Sharing out the kinetic energy in H₈⁷⁺ as an octagon

Nuclei 1–8, each of charge 1, are fixed in order around a regular octagon of side 1.2 about the origin of the xy plane, with 1 on the x axis. An electron in ℝ³, at distances r₁, …, r₈ from them, has H = −½Δ − 1/r₁ − … − 1/r₈ in atomic units. How well do fragments of fewer than 8 nuclei bound its ground energy E from below?

Bounds are rounded outwards (lower ones down, upper ones up). Gaps, and the percentages of them closed, come from the printed bounds.

The point group D₈h makes all 8 sites equivalent. The distances are
site | to 1 | to 2 | to 3 | to 4 | to 5 | to 6 | to 7 | to 8
1 | 0 | 1.2 | 2.22 | 2.90 | 3.14 | 2.90 | 2.22 | 1.2

If H is an average of Hamiltonians with charges on fewer sites, E is at least the average of their ground energies, since H's ground state is a trial state for each of these fragments. If each fragment's weight is shared among its images under D₈h, it's enough to match the total charge 8 on {1–8}. Single atoms do best with charge 8 each, which gives E ≥ −32. For more sites, a search with linear programs picks weights, and charges in steps of 0.5. Beyond pairs it skips some sets of sites, favouring the most spread out. Pairs are certified in spheroidal coordinates, larger fragments by Birman–Schwinger.

With nearest-neighbour pairs:
−½Δ − 4/r₁ − 4/r₂ (sites 1.2 apart) ≥ −11.79, weight 1
Its images average to H, so E ≥ −11.79.

With all pairs:
−½Δ − 4/r₁ − 4/r₅ (sites 3.14 apart) ≥ −9.28, weight 1
Its images average to H, so E ≥ −9.28.

With triples:
−½Δ − 2.5/r₁ − 2.5/r₃ − 2.5/r₆ (sites 2.22, 2.90, 2.90 apart) ≥ −5.27, weight 2/3
−½Δ − 3/r₁ − 3/r₃ − 3/r₆ ≥ −7.02, weight 1/3
The charges add up: (2/3)(7.5) + (1/3)(9) = 8 on {1–8}. So E ≥ −(2/3)(5.27) − (1/3)(7.02) ≥ −5.86.

With quadruples:
−½Δ − 2/r₁ − 2/r₃ − 2/r₅ − 2/r₇ (sites 2.22, 3.14, 2.22, 2.22, 3.14, 2.22 apart) ≥ −4.80, weight 1
Its images average to H, so E ≥ −4.80.

With quintuples:
−½Δ − 1.5/r₁ − 1.5/r₂ − 1.5/r₄ − 1.5/r₅ − 2/r₇ (sites 1.2 or more apart) ≥ −4.75, weight 1
Its images average to H, so E ≥ −4.75.

With sextuples:
−½Δ − 1/r₁ − 1/r₂ − 0.5/r₃ − 1/r₄ − 1/r₅ − 1.5/r₇ (sites 1.2 or more apart) ≥ −3.29, weight 1/3
−½Δ − 1.5/r₁ − 1.5/r₂ − 1.5/r₃ − 1.5/r₅ − 1.5/r₆ − 1.5/r₇ (sites 1.2 or more apart) ≥ −5.45, weight 2/3
The charges add up: (1/3)(6) + (2/3)(9) = 8 on {1–8}. So E ≥ −(1/3)(3.29) − (2/3)(5.45) ≥ −4.73.

All 8 nuclei together, with 20 Sturmian shells each, give −4.5175 ≤ E ≤ −4.5157 in 1.4 s. Gaps are measured from −4.5157.
fragments | site sets tried | lower | gap/(−E) | previous gap closed | added time
atoms | 1 | −32 | 609% | – | –
nearest-neighbour pairs | 1 | −11.79 | 161% | 74% | 50 ms
all pairs | 4 | −9.28 | 106% | 35% | 0.1 s
triples | 4 | −5.86 | 30% | 72% | 15 s
quadruples | 4 | −4.80 | 6.3% | 79% | 4.7 s
quintuples | 4 | −4.75 | 5.2% | 18% | 9.2 s
sextuples | 4 | −4.73 | 4.7% | 9% | 13 s

By weight, the chosen pairs are 3.14 apart, against 2.25 over all 28 pairs. Searching again without one pair and its equivalents takes −9.28 to −9.39 for {1,5}. The pair bound lets each fragment choose its own state, with these uncertified moments:
state | ⟨−½Δ⟩ | ⟨1/r⟩ at 1–8
{1,5}, charges 4, 4 | 7.99 | 2.16
all 8 | 0.80 | 0.664
On average they pay 7.99 of kinetic energy for 17.3 of attraction, where the real state pays 0.80 for 5.3.

The nuclei repel by at least 14.31, so the −11.79 from nearest-neighbour pairs, unlike the atoms' bound, puts this geometry above −0.5, the energy of hydrogen and 7 distant bare nuclei.